Density-matrix bounds for HOOH⁺ as it twists about O1–O2, (5e, 4o)

The model geometry is planar C2h, with these bond lengths in Å: O1–O2 1.28; O1–H1, O2–H2 1.00. Angle: H1–O1–O2 106°. Dihedral: H1–O1–O2–H2 180°. From there the two halves turn rigidly about O1–O2, until the dihedral H1–O1–O2–H2 is θ = 0°, 30°, 60°, 90°, 120°, 150° and 180°. At each point H is the Coulomb Hamiltonian of 5 electrons in the 4 natural orbitals of a ²B CASSCF/cc-pVDZ solution, with 6 inner orbitals (3 a, 3 b) kept full. This finite model is defined by its integrals in double precision, and its lower bounds say nothing about the continuum.

Orbitals at 180° (C2 labels; main atomic weights):
1 (a): π(O1–O2); O 2p 100%
2 (a): σ(O1–O2); O 2p 98%
3 (b): π*(O1–O2); O 2p 100%
4 (b): σ*(O1–O2); O 2p 81%, O 2s 15%

E(θ) is H's lowest doublet eigenvalue, in millihartree (mEh) from −150.423 hartree. The correlation energy will mean its depth below Φ, the high-spin determinant of these orbitals with most weight in that state. How do the lower bounds hold up along this path, and what do they prove about its shape?

Energy bounds are rounded outwards (lower ones down, upper ones up). The gaps and percentages that follow come from the printed numbers, and are rounded up where marked ≤.

⟨H⟩ is linear in the one- and two-electron density matrices (the moments), so its minimum under conditions that every state obeys is a lower bound, here certified in interval arithmetic. The minimizing moments are called the optimum. With annihilators a, occupations n = a†a and their total N, ⟨B†B⟩ ≥ 0 for any linear combination B of monomials aa (D), a†a† (Q) or a†a (G). For aaa (T1) or a†aa (T2), the three-electron terms cancel in ⟨B†B + BB†⟩ ≥ 0. With S_z = S = 1/2, the sum rules are ⟨X(N↑ − 3)⟩ = ⟨X(N↓ − 2)⟩ = ⟨XS₊⟩ = 0 for X = 1 or a†a.

Full CI gives the trial state Ψ (²B), which is numerically exact, so the gaps below are the lower bounds' own slack.
θ | natural occupations | weight of Φ | correlation energy | E ≤
0° | 1.98 1.95 1.02 0.05 | 0.96 | 63.7 | 92.756
30° | 1.97 1.95 1.03 0.05 | 0.96 | 66.3 | 72.807
60° | 1.97 1.95 1.03 0.05 | 0.96 | 68.2 | 32.132
90° | 1.97 1.95 1.03 0.05 | 0.96 | 68.7 | −8.983
120° | 1.97 1.95 1.03 0.05 | 0.96 | 68.8 | −41.508
150° | 1.97 1.95 1.03 0.05 | 0.96 | 68.8 | −61.823
180° | 1.97 1.95 1.03 0.05 | 0.96 | 68.8 | −68.694

Lower bounds, with each gap as a share of the correlation energy:
θ | DQ | DQG | DQG+T1 | DQG+T1+T2
0° | 5.6 (137%) | 91.035 (2.7%) | 92.755 (≤ 0.0016%) | 92.755 (≤ 0.0016%)
30° | −19.8 (140%) | 70.839 (3.0%) | 72.806 (≤ 0.0016%) | 72.806 (≤ 0.0016%)
60° | −64.5 (142%) | 29.99 (3.1%) | 32.131 (≤ 0.0015%) | 32.131 (≤ 0.0015%)
90° | −106.8 (142%) | −11.14 (3.1%) | −8.984 (≤ 0.0015%) | −8.984 (≤ 0.0015%)
120° | −139.6 (143%) | −43.64 (3.1%) | −41.509 (≤ 0.0015%) | −41.509 (≤ 0.0015%)
150° | −160.0 (143%) | −63.93 (3.1%) | −61.824 (≤ 0.0015%) | −61.824 (≤ 0.0015%)
180° | −166.9 (143%) | −70.79 (3.0%) | −68.695 (≤ 0.0015%) | −68.695 (≤ 0.0015%)
mean seconds | 0.01 | 0.03 | 0.05 | 0.1

Next is the DQG optimum, uncertified. An eigenvalue is the least value of a condition's mean square over B with coefficients of norm 1 (– if above −10⁻⁵).
θ | DQG gap | largest difference from Ψ's occupations | T1 eigenvalue | T2 eigenvalue | gap closed by T1
0° | 1.721 | 0.0041 | −0.0019 | −0.0023 | 99.9%
30° | 1.968 | 0.0048 | −0.0023 | −0.0029 | 99.9%
60° | 2.142 | 0.0053 | −0.0025 | −0.0032 | 99.95%
90° | 2.157 | 0.0052 | −0.0025 | −0.0031 | 99.95%
120° | 2.132 | 0.0051 | −0.0024 | −0.0030 | 99.95%
150° | 2.107 | 0.0050 | −0.0023 | −0.0028 | 99.95%
180° | 2.096 | 0.0049 | −0.0022 | −0.0027 | 99.95%

At 0°, Ψ has the leading weights |2210⟩ 0.963, |1121⟩ 0.019, |2012⟩ 0.012 (digits are occupations of that point's natural orbitals, in order). The DQG optimum violates T1, for example on orbitals 1 [mixed], 2 [σ(O1–O2)], 3 [in-plane π*(O1–O2)] and 4 [σ*(O1–O2)]. Take B₁ = a₂↓a₂↑a₁↓, B₂ = a₂↓a₁↓a₁↑ and B₃ = a₄↑a₃↓a₂↓ (braces are anticommutators).
rounded mean of | Ψ | DQG
{B₁†, B₁} = n₁↓n₂↑n₂↓ + (1−n₁↓)(1−n₂↑)(1−n₂↓) = 1 − n₁↓ − n₂↑ − n₂↓ + n₁↓n₂↑ + n₁↓n₂↓ + n₂↑n₂↓ | 0.9627 | 0.9610
{B₂†, B₂} = n₁↑n₁↓n₂↓ + (1−n₁↑)(1−n₁↓)(1−n₂↓) | 0.9627 | 0.9603
{B₃†, B₃} = n₂↓n₃↓n₄↑ + (1−n₂↓)(1−n₃↓)(1−n₄↑) | 0.0116 | 0.0122
{B₁†, B₂} = −[n₁↓n₂↓ − (1−n₁↓)(1−n₂↓)]a†₂↑a₁↑ = (1 − n₁↓ − n₂↓)a†₂↑a₁↑ | 0.0000 | 0.0002
{B₁†, B₃} = [n₂↓ + (1−n₂↓)]a†₁↓a†₂↑a₄↑a₃↓ = a†₁↓a†₂↑a₄↑a₃↓ | −0.1022 | −0.1075
{B₂†, B₃} = [n₂↓ + (1−n₂↓)]a†₁↑a†₁↓a₄↑a₃↓ = a†₁↑a†₁↓a₄↑a₃↓ | −0.0268 | −0.0280
For B = 3B₁ + B₂ + 25B₃, the last column gives ⟨B†B + BB†⟩ = 9×0.9610 + 0.9603 + 625×0.0122 + 6×0.0002 − 150×0.1075 − 50×0.0280 = −0.2895, against 0.2070 in Ψ. Alone, this 3×3 block gives E ≥ 91.166, closing 7.6% of the gap.

At 90°, where the DQG gap is largest in mEh, Ψ has the leading weights |2210⟩ 0.960, |1121⟩ 0.027, |2012⟩ 0.012. The DQG optimum violates T1, for example on orbitals 1 [π(O1–O2)], 2 [σ(O1–O2)], 3 [π*(O1–O2)] and 4 [σ*(O1–O2)]. Take B₁ = a₄↓a₄↑a₃↓ and B₂ = a₄↓a₂↑a₁↓.
rounded mean of | Ψ | DQG
{B₁†, B₁} = n₃↓n₄↑n₄↓ + (1−n₃↓)(1−n₄↑)(1−n₄↓) = 1 − n₃↓ − n₄↑ − n₄↓ + n₃↓n₄↑ + n₃↓n₄↓ + n₄↑n₄↓ | 0.9597 | 0.9577
{B₂†, B₂} = n₁↓n₂↑n₄↓ + (1−n₁↓)(1−n₂↑)(1−n₄↓) | 0.0161 | 0.0167
{B₁†, B₂} = [n₄↓ + (1−n₄↓)]a†₃↓a†₄↑a₂↑a₁↓ = a†₃↓a†₄↑a₂↑a₁↓ | 0.1240 | 0.1303
In the last column the cross term's size exceeds the Cauchy–Schwarz limit √(0.9577×0.0167) = 0.1265. For B = B₁ − 7B₂, ⟨B†B + BB†⟩ = 0.9577 + 49×0.0167 − 14×0.1303 = −0.0482, against 0.0126 in Ψ. Alone, this 2×2 block gives E ≥ −11.01, closing 6.0% of the gap.

At 180°, Ψ has the leading weights |2210⟩ 0.962, |1121⟩ 0.026, |2012⟩ 0.012. The DQG optimum violates T1, for example on orbitals 1 [π(O1–O2)], 2 [σ(O1–O2)] and 4 [σ*(O1–O2)]. Take B₁ = a₂↓a₂↑a₁↓ and B₂ = a₄↓a₄↑a₁↓.
rounded mean of | Ψ | DQG
{B₁†, B₁} = n₁↓n₂↑n₂↓ + (1−n₁↓)(1−n₂↑)(1−n₂↓) = 1 − n₁↓ − n₂↑ − n₂↓ + n₁↓n₂↑ + n₁↓n₂↓ + n₂↑n₂↓ | 0.9616 | 0.9595
{B₂†, B₂} = n₁↓n₄↑n₄↓ + (1−n₁↓)(1−n₄↑)(1−n₄↓) | 0.0118 | 0.0126
{B₁†, B₂} = [n₁↓ + (1−n₁↓)]a†₂↑a†₂↓a₄↓a₄↑ = a†₂↑a†₂↓a₄↓a₄↑ | −0.1067 | −0.1137
For B = B₁ + 8B₂, the last column gives ⟨B†B + BB†⟩ = 0.9595 + 64×0.0126 − 16×0.1137 = −0.0533, against 0.0096 in Ψ. Alone, this 2×2 block gives E ≥ −70.611, closing 8.5% of the gap.

One point's lower bound and another's upper bound enclose E(0°) − E(180°), which the trial energies put at 161.45.
conditions | at least | at most | width over that
DQG | 91.035 − (−68.694) = 159.729 | 92.756 − (−70.79) = 163.546 | 2.4%
DQG+T1 | 92.755 − (−68.694) = 161.449 | 92.756 − (−68.695) = 161.451 | 0.0012%
DQG+T1+T2 | 92.755 − (−68.694) = 161.449 | 92.756 − (−68.695) = 161.451 | 0.0012%
DQG proves that 180° is the lowest of these points in this orbital space, whereas DQ cannot rule out 90°, 120° or 150°.